Classical Heisenberg spins on the star lattice, with J₁, J₂, J₃, J₄ and J₆

The infinite star lattice has sites (0,−5), (−5,0), (5,0), (3,1), (1,3), (0,5), repeated with periods (4,4) and (−4,8), with metric R² = x² + xy + y². Each site has a classical unit vector S in three dimensions, and H = Σ J Sᵢ·Sⱼ, counting each pair once, with couplings labelled by symmetry class.

class | R² | example | pairs per site
1 | 3 | (5,0) to (3,1) | 1
2 | 4 | (3,1) to (1,3) | 1/2
3 | 13 | (5,0) to (1,3) | 2
4 | 25 | (5,0) to (0,5) | 1
6 | 28 | (5,0) to (−1,4) | 1

Bound the ground-state energy per site, E₀, for (J₁, J₂, J₃, J₄, J₆) = (5, 2, 1, 1, −1), (20, −15, −2, 2, −5), (12, −4, 6, −9, 7) and (4, −1, 1, 1, 1).

Decimal bounds are rounded outwards (lower ones down, upper ones up). The field that saturates the spins is rounded up, and gaps come from the printed bounds.

The Luttinger–Tisza method relaxes |S| = 1 on every site to ⟨|S|²⟩ = 1 on average. The energy is then a quadratic form in Fourier modes, so E₀ ≥ min λ(k), where λ is the lowest eigenvalue of Λ = ½ Σ J e^(ik·r), summed over the separations r from one sublattice to another. Here k·r = ux + vy, and the sublattices are those of (1,3), (3,1), (0,5), (0,−5), (5,0) and (−5,0). The nonzero upper entries are
Λ₁₂ = (1/2)J₂ e^(i(2u−2v)) + (1/2)J₆(e^(i(−2u+6v)) + e^(i(−6u+2v)))
Λ₁₃ = (1/2)J₁ e^(i(−u+2v))
Λ₁₄ = (1/2)J₃(e^(i(3u−4v)) + e^(i(−u+4v))) + (1/2)J₄ e^(−5iu)
Λ₁₅ = (1/2)J₃(e^(i(4u−3v)) + e^(i(−4u+v))) + (1/2)J₄ e^(5iv)
Λ₁₆ = (1/2)J₁ e^(i(−2u+v))
Λ₂₃ = (1/2)J₃(e^(i(u−4v)) + e^(i(−3u+4v))) + (1/2)J₄ e^(5iu)
Λ₂₄ = (1/2)J₁ e^(i(u−2v))
Λ₂₅ = (1/2)J₁ e^(i(2u−v))
Λ₂₆ = (1/2)J₃(e^(i(4u−v)) + e^(i(−4u+3v))) + (1/2)J₄ e^(−5iv)
Λ₃₄ = (1/2)J₂ e^(2iv) + (1/2)J₆(e^(i(4u−6v)) + e^(i(−4u−2v)))
Λ₃₅ = (1/2)J₃(e^(i(u+3v)) + e^(i(−3u−v))) + (1/2)J₄ e^(i(5u−5v))
Λ₃₆ = (1/2)J₁ e^(i(−u−v))
Λ₄₅ = (1/2)J₁ e^(i(u+v))
Λ₄₆ = (1/2)J₃(e^(i(3u+v)) + e^(i(−u−3v))) + (1/2)J₄ e^(i(−5u+5v))
Λ₅₆ = (1/2)J₂ e^(2iu) + (1/2)J₆(e^(i(−2u−4v)) + e^(i(−6u+4v)))

Symmetric points of the zone, with some exact eigenvalues, are:
k₁ = (0°, 0°): (2J₁ − J₂ − 4J₃ − 2J₄ − 2J₆)/2, (2J₃ + J₄ − J₁ − J₂ − 2J₆)/2 (×2), (J₂ + 2J₆ − J₁ − 2J₃ − J₄)/2 (×2), (2J₁ + J₂ + 4J₃ + 2J₄ + 2J₆)/2
k₂ = (30°, 0°): (J₂ + 2J₄ − J₁ − 2J₃ − J₆)/2, (2J₃ + J₆ − J₁ − J₂ − 2J₄)/2, and four more
k₃ = (30°, 15°): (J₂ + J₄ − J₁ − 2J₃)/2, (2J₃ − J₁ − J₂ − J₄)/2, and four more

For (5, 2, 1, 1, −1), in terms of each class's mean C = ⟨Sᵢ·Sⱼ⟩, the energy per site is E = 5C₁ + C₂ + 2C₃ + C₄ − C₆ ≥ −10. A squared sum of the spins a, b, c, … of a cluster is never negative, and averaging it over the cluster's symmetry images constrains these means. Brackets give the classes of its pairs. Elaborate squares can do better than simple ones, but are listed only where they match the best bound from λ.
On the equilateral triangle a (4,−1), b (5,0), c (3,1) [all pairs in class 1], ⟨|a + b + c|²⟩ = 3 + 6C₁, so L₁ = 1 + 2C₁ ≥ 0.
On the 4-site cluster a (4,−1), b (5,0), c (3,1), d (1,3) [ab, ac, bc in class 1; cd in 2; ad, bd in 3], ⟨|a + b + c + d|²⟩ = 4 + 6C₁ + 2C₂ + 4C₃, so L₂ = 2 + 3C₁ + C₂ + 2C₃ ≥ 0.
On a (4,−1), b (5,0), c (1,3), d (0,5) [ab, cd in 1; ac, bc in 3; bd in 4; ad in 6], L₃ = ⟨|b + c + 2d − a|²⟩ = 7 + 2C₁ + 4C₄ − 4C₆ ≥ 0. So E + 9/2 = (3/4)L₁ + L₂ + (1/4)L₃ ≥ 0.
In floating point, λ = −4, −4, −4.1962 at the symmetric points. The least found is −4.1962, at k₃. A grid of N steps along each reciprocal period misses at most B(2π/N)²/8, where B sums bounds on Λ's second derivatives in those phases. With B = 28/9, the grids N = 8, 64, 8192 (refined only where needed, in interval arithmetic) each have the least λ = −4.196152, and so prove E₀ ≥ −4.44, −4.2000, −4.1962, in 0.9 s.
Coplanar spins at azimuth k·r + φ on the site at r (one φ for each sublattice), with k = (0°, 0°), φ = (0°, 0°, −120°, −120°, 120°, 120°), all at polar angle 90° (as whenever none is given), have C = (−1/2, 1, −1/2, −1/2, 1) and E = −4. Coplanar spins with k = (30°, 15°), φ = (0°, −30°, 0°, −30°, 105°, −135°) and polar angles (22°, 22°, 158°, 158°, 90°, 90°) have C = (−0.48952, 1/3, −0.23978, −0.58307, 0.90645) and E ≤ −4.0833. Noncoplanar spins, optimized in the 24-site cell with periods (8,8), (−8,16) (directions not listed), have C = (−0.47166, −0.57744, 0.10564, −0.68294, 0.78872) and E ≤ −4.1961. So −4.1962 ≤ E₀ ≤ −4.1961. Relative to the size of the upper bound, the gaps were 138% (bonds), 7.2% (squares) and 0.0024% (Luttinger–Tisza, all from the grid and rounding). The lower bound used only ⟨|S|²⟩ = 1, so it holds for every mode. The uniform mode has eigenvalue 8, so at magnetization M, E ≥ −4.1962 + 12.1962M², and a field h ≥ 24.40, which adds −hM, saturates the spins.

For (20, −15, −2, 2, −5), E = 20C₁ − (15/2)C₂ − 4C₃ + 2C₄ − 5C₆ ≥ −77/2.
On the parallelogram a (5,0), b (3,1), c (1,3), d (−1,4) [ab, cd in 1; bc in 2; ac, bd in 3; ad in 6], ⟨|a + b − c − d|²⟩ = 4 + 4C₁ − 2C₂ − 4C₃ − 2C₆, so L₄ = 2 + 2C₁ − C₂ − 2C₃ − C₆ ≥ 0. So E + 43/2 = (15/2)L₁ + (1/2)L₃ + 2L₄ + (11/2)(1 − C₂) + (1 − C₆) ≥ 0.
Here λ = −43/2, −11.5529, −14.6285 at the symmetric points. The least found is −43/2, at k₁.
Coplanar spins with k = (0°, 0°), φ = (0°, 0°, 120°, 120°, −120°, −120°) have C = (−1/2, 1, −1/2, −1/2, 1) and E = −43/2. So E₀ = −43/2. The gaps were 79% (bonds) and 0 (squares).

For (12, −4, 6, −9, 7), E = 12C₁ − 2C₂ + 12C₃ − 9C₄ + 7C₆ ≥ −42.
On (4,−1), (5,0), (1,3) [ab in 1; ac, bc in 3], L₅ = ⟨|a + b + c|²⟩ = 3 + 2C₁ + 4C₃ ≥ 0.
On (5,0), (3,1), (−1,4) [ab in 1; bc in 3; ac in 6], L₆ = ⟨|a + b + c|²⟩ = 3 + 2C₁ + 2C₃ + 2C₆ ≥ 0. So E + 53/2 = (5/4)L₁ + (5/4)L₅ + (7/2)L₆ + 2(1 − C₂) + 9(1 − C₄) ≥ 0.
Here λ = −19/2, −53/2, −20.9507 at the symmetric points. The least found is −53/2, at k₂.
Coplanar spins with k = (60°, 60°), φ = (0°, 0°, 60°, −60°, 60°, −60°) have C = (−1/2, 1, −1/2, 1, −1/2) and E = −53/2. So E₀ = −53/2. The gaps were 58% (bonds) and 0 (squares).

For (4, −1, 1, 1, 1), E = 4C₁ − (1/2)C₂ + 2C₃ + C₄ + C₆ ≥ −17/2.
On a (4,−1), b (5,0), c (3,1), d (−1,4), e (0,5) [ab, ac, bc, de in 1; cd, ce in 3; ad, be in 4; ae, bd in 6], ⟨|a + b + 2c + d + e|²⟩ = 8 + 12C₁ + 8C₃ + 4C₄ + 4C₆, so L₇ = 2 + 3C₁ + 2C₃ + C₄ + C₆ ≥ 0. So E + 3 = (1/2)L₁ + L₇ + (1/2)(1 − C₂) ≥ 0.
Here λ = −3, −3, −3 at the symmetric points. The least found is −3, at every k sampled.
Coplanar spins with k = (0°, 0°), φ = (0°, 0°, 120°, 120°, −120°, −120°) have C = (−1/2, 1, −1/2, −1/2, 1) and E = −3. So E₀ = −3. The gaps were 183% (bonds) and 0 (squares).